Weighted clusters for the spin-1/2 J–Q model on the simplex-decorated quartz net, J = (1, 1, 1, 1), Q = 5

Spins 1/2 sit on the infinite quartz net with every site replaced by a fully connected group of sites, one for each of its bonds. Its 3D cell has twelve sites (A1 to A12), and A12(−1,−1,0) is A12 shifted by (−1,−1,0) cells. Each cell's 24 bonds form four symmetry classes:
class 1, J₁ = 1: A1–A3, A2–A9, A4–A7, A5–A11, A6–A10, A8–A12 (making dimers)
class 2, J₂ = 1: A1–A12, A2–A4, A3–A8, A5–A6, A7–A9, A10–A11 (making dimers)
class 3, J₃ = 1: A1–A8, A2–A7, A3–A12, A4–A9, A5–A10, A6–A11 (making dimers)
class 4, J₄ = 1: A1–A2, A3–A5, A4–A12(−1,−1,0), A6–A8(0,−1,0), A7–A10(−1,0,−1), A9–A11(0,0,−1) (making dimers)
H = Σ J Sᵢ·Sⱼ − Q Σ R counts each bond once, with Q = 5 and ħ = 1. Each cell has a term R on the rings A1–A3–A12–A8, A2–A7–A4–A9 and A5–A10–A6–A11. On a ring 1–2–3–4, R = Π₁₂Π₃₄ + Π₁₄Π₂₃, with the singlet projector Πᵢⱼ = 1/4 − Sᵢ·Sⱼ. Bound the ground-state energy per site, e.

Bounds are rounded outwards (lower ones down, upper ones up). Gaps and percentages come from the printed numbers.

Let c₁, c₂, c₃, c₄ be the means of ⟨S·S⟩ over each class and r that of ⟨R⟩ over the rings. Then e = 0.5 c₁ + 0.5 c₂ + 0.5 c₃ + 0.5 c₄ − 1.25 r. One bond has S·S = −3/4, 1/4 at total spin 0, 1, with levels −0.75, 0.25. R lies between 0 and 3/2. Term by term, e ≥ −2 × 0.75 − (1/4) × 7.5 = −3.3750.

Any state bounds e from above. These repeat a unit along the given cell vectors, perhaps with commuting or disjoint gates on top, so that interval arithmetic can evaluate them on the infinite lattice.
optimized unit | repeated by | e ≤
twelve unentangled spins | (1,0,0) (0,1,0) (0,0,1) | −0.875 + 10⁻⁶
one 12-site cluster | (1,0,0) (0,1,0) (0,0,1) | −2.2518
one 12-site cluster joined by three 4-site gates | (1,0,0) (0,1,0) (0,0,1) | −2.2540

For Anderson's cluster bound, spread one cell's total couplings, 6 for c₁, 6 for c₂, 6 for c₃, 6 for c₄ and −15 for r, over the matching terms in a cluster, to make an operator W. Averaged over its symmetry copies, ⟨W⟩ = 12e in the ground state, so e ≥ λ/12 for its lowest eigenvalue λ. The weights can be tuned, and other terms added with weights that cancel over equivalent places, since neither changes that average. These are five of 48 clusters tried with tuned weights, each the best trade-off of bound and simplicity in its size range:
I, a class-2 bond with its four neighbours: A1, A12, A3, A8, A2, A4(1,1,0)
II, a tetrahedron with its four neighbours: A1, A3, A8, A12, A2, A5, A6(0,1,0), A4(1,1,0)
III, a class-4 bond with its six neighbours and two further sites: A1, A2, A3, A9, A4, A12, A7, A8, A5, A11(0,0,−1)
IV, a class-4 bond with its six neighbours and four further sites: A1, A2, A3, A9, A4, A12, A7, A8, A5, A11(0,0,−1), A6(0,1,0), A10(−1,0,−1)
V, a tetrahedron with its four neighbours and eight further sites: A1, A3, A8, A12, A2, A5, A6(0,1,0), A4(1,1,0), A9, A11, A10(0,1,0), A7(1,1,0), A7, A10, A11(0,1,0), A9(1,1,0)

The table has certified lower bounds on e, with the number of free weights in brackets. The gap is from a row's best bound to the best trial state's energy, relative to 2.0978, that state's depth below the infinite-temperature energy −0.15625.
cluster | sites | bonds by class | equal weights | tuned weights | added pair terms | added four-site terms | gap | seconds
I | 6 | 2+2+2+2 | −2.2632 | −2.2618 (1) | none free | none free | 0.37% | <0.1
II | 8 | 2+2+2+4 | −2.2618 | none free | none free | none free | 0.37% | 0.1
III | 10 | 4+4+4+3 | −2.2637 | −2.2592 (4) | −2.2589 (7) | −2.2588 (25) | 0.23% | 0.4
IV | 12 | 4+4+4+5 | −2.2595 | −2.2580 (5) | −2.2566 (11) | not run | 0.12% | 0.6
V | 16 | 6+6+6+4 | −2.2628 | −2.2566 (3) | −2.2565 (6) | not run | 0.12% | 22
On V, tuned weights close 70% of the gap from −2.2628 and added pair terms 1.1%.

Number the sites of I from 1 to 6. Each row's terms share its weight evenly.
for | terms | equal weight | mean in a ground state of that W | tuned weight
c₁ | 1–3, 2–4 | 6 | −0.498 | 6
c₂ | 1–2 | 3 | 0.248 | −19.19
c₂ | 3–4 | 3 | 0.250 | 25.19
c₃ | 1–4, 2–3 | 6 | −0.498 | 6
c₄ | 1–5, 2–6 | 6 | −0.055 | 6
r | 1–3–2–4 | −15 | 1.490 | −15
For total Sᶻ = 0, 1, 2, 3, W's lowest levels are −27.1407, −27.1407, −22.1900, 6.0000. With these rounded weights, interval Cholesky factorization proves W ≥ −27.1407, so e ≥ −2.2618.

The best lower bound is the table's entry for V with added pair terms, whose certificate isn't printed. So −2.2565 ≤ e ≤ −2.2540, which is 1.3790 to 1.3815 below the unentangled state's −0.875. Diagonalizing 12 sites with periods (1,0,0) (0,1,0) (0,0,1) gives an uncertified −2.2566, which the lower bound rules out for the infinite lattice.
uncertified mean | optimum of cluster V | best trial state | difference × coefficient in e
c₁ | −0.4990 | −0.5002 | −0.0006
c₂ | 0.2496 | 0.2495 | −0.0001
c₃ | −0.4990 | −0.4983 | 0.0004
c₄ | −0.0266 | −0.0166 | 0.0050
r | 1.4951 | 1.4970 | −0.0024
The last column adds up to 0.0023, which differs from cluster V's gap of 0.0025 owing to rounding.

Retuning cluster IV, without added terms, at other values of Q gives these bounds, beside some of its uncertified means:
Q | e ≥ | r
2 | −1.1435 | 1.47
3 | −1.5129 | 1.48
4 | −1.8849 | 1.49
6 | −2.6318 | 1.50
7 | −3.0058 | 1.50
9 | −3.7546 | 1.50
Used as a trial state at another Q, the original ground state has energy e + (−0.25 r)(Q − 5), which can't be below that row's bound. Since e ≤ −2.2540, Q = 3 gives r ≥ (−1.5129 + 2.2540)/0.5 ≥ 1.482.